Enclosing the natural occupation numbers of SiN

SiN has a bond of 1.57 Å, with z pointing from Si to N. Ĥ is the Coulomb Hamiltonian of 9 electrons (12 more are frozen) in 8 orbitals: 5σ² 6σ² 2π⁴ 7σ¹ of Hartree–Fock (ROHF) in cc-pVTZ, and the 3 virtual combinations closest to the STO-3G space. Its rounded integrals define a finite-basis problem, not the continuum one. Energies are in mEh, with totals counted from E(ROHF) = −343.286 Eh. The spin-averaged Fock levels are 5σ −1035 (75% on N), 6σ −493 (91% on Si), 2π −409 (76% on N), 7σ −236 (87% on N), 3π 197 (76% on Si) and 8σ 591 (71% on Si). Percentages are uncertified weights of orbitals on atoms and, below, of vectors in excitations i → a of the ROHF determinant (only the largest are listed).

ψ is the lowest of 616 ²A₁ states (in C₂v), and n₁ ≥ … ≥ n₈ are the eigenvalues of its spin-summed one-electron density matrix. Given sharp floors L under its energy and β under the next level, bound them from the energies E and occupations of trial states φ: configuration interaction truncated by excitation rank. Bounds are rounded outwards. Widths are taken from the printed bounds; other table entries, intermediate steps and diagnostics use unrounded values.

As an exception, sums of occupations come from their rounded bounds. The margin (±) from Weyl's inequality is rounded up.

The second ²A₁ level (60% 6σ → 7σ), rounded down, is β = 35. A verified Cholesky factorization of Ĥ − β plus a rank-one term proves that only ψ lies below it (this step needs the whole matrix, and is not timed below). A converged Temple bound gives L ≈ −96.0532. By Eckart, the angle between φ and ψ has sin²θ ≤ (E − L)/(β − L). Half of any orbital's occupation is a probability, sin²α, and no measurement separates two states by more than their angle, so α moves by at most θ. By min–max this holds for each n_k.

CISDTQ lies 0.53293 above L, so θ ≤ arcsin √(0.53293/131.053) ≈ 0.06382. Its n₆ = 0.0720 has α = 0.1908, so ψ's lies between 2 sin²(0.1908 − θ) and 2 sin²(0.1908 + θ), in [0.032, 0.127]. Its n₄ = 1.9378 has α = 1.3936, so ψ's lies between 2 sin²(1.3936 − θ) and 2 sin²(1.3936 + θ), in [1.886, 1.975]. Weyl's inequality with the trace distance gives only n₆ = 0.0720 ± 0.128, which does not even prove it positive. The last column divides by the uncertified true n₆ = 0.0737.
φ | dimension | ms to find φ | E − L | θ ≤ | true θ (uncertified) | n₄ of φ | of ψ | n₆ of φ | of ψ | width/n₆
ROHF | 1 | <0.1 | 96.1 | 1.03 | 0.39 | 2 | [0.534, 2] | 0 | [0, 1.466] | 20
CIS | 12 | 0.2 | 90.9 | 0.985 | 0.36 | 1.9953 | [0.525, 2] | 0.0047 | [0, 1.475] | 20
CISD | 79 | 0.4 | 10.5 | 0.287 | 0.11 | 1.9550 | [1.641, 2] | 0.0533 | [0, 0.380] | 5.2
CISDT | 258 | 3 | 4.28 | 0.182 | 0.064 | 1.9441 | [1.765, 2] | 0.0651 | [0, 0.253] | 3.4
CISDTQ | 478 | 11 | 0.533 | 0.0639 | 0.016 | 1.9378 | [1.886, 1.975] | 0.0720 | [0.032, 0.127] | 1.3
CISDTQ5 | 588 | 17 | 0.0350 | 0.0164 | 0.0034 | 1.9362 | [1.924, 1.948] | 0.0736 | [0.061, 0.087] | 0.35
CISDTQ56 | 614 | 23 | 0.00195 | 0.00386 | 0.00067 | 1.9361 | [1.9333, 1.9388] | 0.0737 | [0.0708, 0.0767] | 0.080

With CISDTQ56's θ ≤ 0.00386:
occupation | φ's natural orbital | in φ | α | in ψ
n₁ | 100% 5σ | 1.9909 | 1.5031 | [1.9897, 1.9919]
n₂ | 95% 6σ | 1.9460 | 1.4057 | [1.9434, 1.9485]
n₃, n₄ | 100% 2π | 1.9361 | 1.3910 | [1.9333, 1.9388]
n₅ | 95% 7σ | 1.0224 | 0.7966 | [1.014, 1.031]
n₆, n₇ | 100% 3π | 0.0737 | 0.1932 | [0.0708, 0.0767]
n₈ | 100% 8σ | 0.0212 | 0.1031 | [0.0196, 0.0229]

The weak occupations, from n₆ on, add up to [0.161, 0.177], while 9 less the others gives [0.151, 0.187]. Between 0.02 and 1.98, a common rule for choosing active orbitals, lie n₂ to n₇, and n₈ remains undecided. Lowering L by 0.1 would widen n₆ to [0.054, 0.097], by 1 to [0.022, 0.154] and by 10 to [0, 0.399].

Varying Si–N, with new orbitals, CISDTQ56 gives:
Si–N | E − L | β − L | θ ≤ | n₄ of φ | of ψ | n₆ of φ | of ψ
1.40 Å | 0.00106 | 131 | 0.00285 | 1.9509 (2π) | [1.9491, 1.9527] | 0.0582 (3π) | [0.0562, 0.0602]
1.57 Å | 0.00195 | 131 | 0.00386 | 1.9361 (2π) | [1.9333, 1.9388] | 0.0737 (3π) | [0.0708, 0.0767]
1.80 Å | 0.00282 | 129 | 0.00468 | 1.9114 (2π) | [1.9074, 1.9152] | 0.0992 (3π) | [0.0952, 0.1034]
2.10 Å | 0.00229 | 113 | 0.00452 | 1.8697 (2π) | [1.8651, 1.8741] | 0.1416 (3π) | [0.1370, 0.1463]
2.50 Å | 0.00145 | 88 | 0.00407 | 1.7921 (2π) | [1.7870, 1.7971] | 0.2182 (3π) | [0.213, 0.224]

So n₆ rises at each step from 1.40 Å to 2.50 Å.